Temple's bound by hand for the lowest S level of (p̄, μ⁻, ⁷Li)

Particle 1 is an antiproton of mass 8.88, 2 is a muon of mass 1, and 3 is a ⁷Li nucleus of mass 61.84, idealized as nonrelativistic point charges in continuous space. With ħ, e and the muon's mass set to 1,
H = p₁²/17.76 + p₂²/2 + p₃²/123.68 − 3/r₁ − 3/r₂ + 1/r₁₂,
where r₁ and r₂ are measured from particle 3 and p₃ = −p₁ − p₂.
The S sector has L = 0 and even parity. Its continuum starts at E∞ = −34.94239819…, the 1s energy of (p̄, ⁷Li), whose reduced mass is about 7.765. Enclose its lowest level E₁ with a single exponential, relative to the binding energy B = E∞ − E₁.

Bounds are rounded outwards (lower ones down, upper ones up). Gaps and the final percentages come from the printed numbers.

Removing the recoil. Particle 3's kinetic energy and a share of particle 1's attraction form a hydrogenic problem, so p₃²/123.68 − 0.377/r₁ ≥ −61.84 × 0.377²/2. That leaves an atom with a fixed centre:
H ≥ H′ = p₁²/17.76 + p₂²/2 − 2.623/r₁ − 3/r₂ + 1/r₁₂ − 4.39462…

The next level. Removing the positive term 1/r₁₂ lowers the first levels to −39.4424… (1s1s), −36.0674… (1s2s) and −35.4424… (1s3s). On 1s1s and 1s2s, r₁₂ has the matrix D ≈ [0.5054, −0.1851; −0.1851, 2.001], and by Cauchy–Schwarz 1/r₁₂ is at least the operator that is D⁻¹ on them and 0 elsewhere (Bazley's projection). Adding D⁻¹ to their energies gives [−37.3944, 0.1894; 0.1894, −35.5501], with eigenvalues −37.414 and −35.531. 1s3s and the higher states stay put, so, rounding down, E₂ ≥ −35.54. With no level in between, (H − E₁)(H + 35.54) ≥ 0, which is Temple's E₁ ≥ ⟨H⟩ − σ²/(−35.54 − ⟨H⟩) for a state with ⟨H⟩ < −35.54 and variance σ².

An uncorrelated function. Take φ = exp(−23.3r₁ − 2r₂), with θᵢ the angle at particle i:
Hφ/φ ≈ −36.98994 + 6.527e-4/r₁ − 748/(773r₂) + 1/r₁₂ − 0.7536 cos θ₃.
Here ⟨1/r₁⟩ = 23.3, ⟨1/r₂⟩ = 2, ⟨1/r₁₂⟩ ≈ 1.976 and ⟨cos θ₃⟩ = 0, so ⟨H⟩ ≈ −36.98994 + 0.01521 − 1.93532 + 1.97600 = −36.93405, which rounds up to −36.934. Also ⟨1/r₁₂²⟩ ≈ 7.587, ⟨1/r₁²⟩ = 1085.78, ⟨1/(r₁r₁₂)⟩ ≈ 46.31, ⟨1/r₂²⟩ = 8, ⟨1/(r₂r₁₂)⟩ ≈ 7.076, ⟨cos² θ₃⟩ = 1/3 and ⟨cos θ₃/r₁₂⟩ ≈ 0.1341. The covariances of 1/r₁, 1/r₂, 1/r₁₂ and cos θ₃ are
[543, 0, 0.269, 0; 0, 4.00, 3.12, 0; 0.269, 3.12, 3.68, 0.134; 0, 0, 0.134, 0.333].
Weighted by the coefficients in Hφ/φ, the diagonal gives 0.0002 + 3.745 + 3.680 + 0.189 and the cross terms −6.240, so σ² ≈ 1.37. Subtracting 1.37/1.394 gives −37.917 ≤ E₁ ≤ −36.934.

A correlated function. Take φ = exp(−23.3r₁ − 2.2r₂ + 0.2r₁₂):
Hφ/φ ≈ −37.4390 + 6.5266e-4/r₁ − 0.76442/r₂ + 0.77748/r₁₂ + (233/444) cos θ₁ + 0.44 cos θ₂ − 0.82891 cos θ₃.
Here ⟨1/r₁⟩ ≈ 23.281, ⟨1/r₂⟩ ≈ 2.0024, ⟨1/r₁₂⟩ = 64526/32695, ⟨cos θ₁⟩ = 610/6539, ⟨cos θ₂⟩ = 71065/71929 and ⟨cos θ₃⟩ = −610/71929, so ⟨H⟩ ≈ −37.4390 + 0.0152 − 1.5307 + 1.5344 + 0.0490 + 0.4347 + 0.0070 = −36.9294, which rounds up to −36.929. The covariances of 1/r₁, 1/r₂, 1/r₁₂, cos θ₁, cos θ₂ and cos θ₃ are
[542.3, −0.02681, 0.2949, −0.7170, 0.1341, 0.06518; −0.02681, 4.033, 3.124, 0.1341, −0.05915, 5.077e-4; 0.2949, 3.124, 3.652, −0.005210, −0.05518, 0.1341; −0.7170, 0.1341, −0.005210, 0.3312, −0.002368, −0.3259; 0.1341, −0.05915, −0.05518, −0.002368, 0.002762, −0.002538; 0.06518, 5.077e-4, 0.1341, −0.3259, −0.002538, 0.3331].
Weighted by the coefficients in Hφ/φ, the diagonal gives 0.0002 + 2.357 + 2.208 + 0.091 + 0.0005 + 0.229 and the cross terms −3.711, so σ² ≈ 1.175. Subtracting 1.175/1.389 gives −37.775 ≤ E₁ ≤ −36.929.

For scale, a separate calculation with 111 Hylleraas terms gives −36.93885 ≤ E₁ ≤ −36.93869, whose upper end gives B ≈ 2.00. These are several choices of exp(−αr₁ − βr₂ + γr₁₂), some tuned on a coarse grid:
choice | α, β, γ | E₁ ≤ | σ² | E₁ ≥ | gap/B
hydrogenic | 23.2949…, 2.9522…, 0 | −36.489 | 7.39 | −44.28 | 3.9
tuned for ⟨H⟩ at γ = 0 | 23.3, 2, 0 | −36.934 | 1.37 | −37.917 | 0.49
tuned for Temple at γ = 0 | 23.3, 2, 0 | −36.934 | 1.37 | −37.917 | 0.49
tuned for ⟨H⟩ | 23.3, 2, 0 | −36.934 | 1.37 | −37.917 | 0.49
tuned for Temple | 23.3, 2.2, 0.2 | −36.929 | 1.175 | −37.775 | 0.42
exact cusps | 23.2949…, 2.9522…, 0.8987… | −36.862 | 3.94 | −39.85 | 1.5

One more term, ψ = (1 + t f) exp(−23.3r₁ − 2.2r₂ + 0.2r₁₂), with t chosen for the lower bound:
f | t | E₁ ≤ | σ² | E₁ ≥ | gap/B
r₁₂² | −0.097 | −36.917 | 1.058 | −37.686 | 0.38
r₁r₂ cos θ₃ | 0.39 | −36.936 | 0.803 | −37.512 | 0.29
r₂² | 0.5 | −36.754 | 1.02 | −37.595 | 0.42
The table leaves out f = r₁₂, (r₁ − r₂)², r₁r₂, r₁, r₂ and (r₁₂ − r₂), each of which removes under 3% of the lower bound's error. For f = r₁r₂ cos θ₃, in Lehmann's form, E₁ ≥ −35.54 + ‖(H + 35.54)ψ‖²/⟨ψ|H + 35.54|ψ⟩ ≈ −35.54 − (3.1049 − 1.8061t + 2.3139t²)/(1.3894 + 0.036399t − 0.049163t²), which at t = 0.39 is at least −37.512.

Measured from −36.93869, that function's upper bound is 0.13% of B higher and its lower bound 29% lower, against 130% without repulsion. Bazley's small matrix itself gives E₁ ≥ −37.42, which is 24% lower, and so beats every Temple bound from these one- and two-term functions.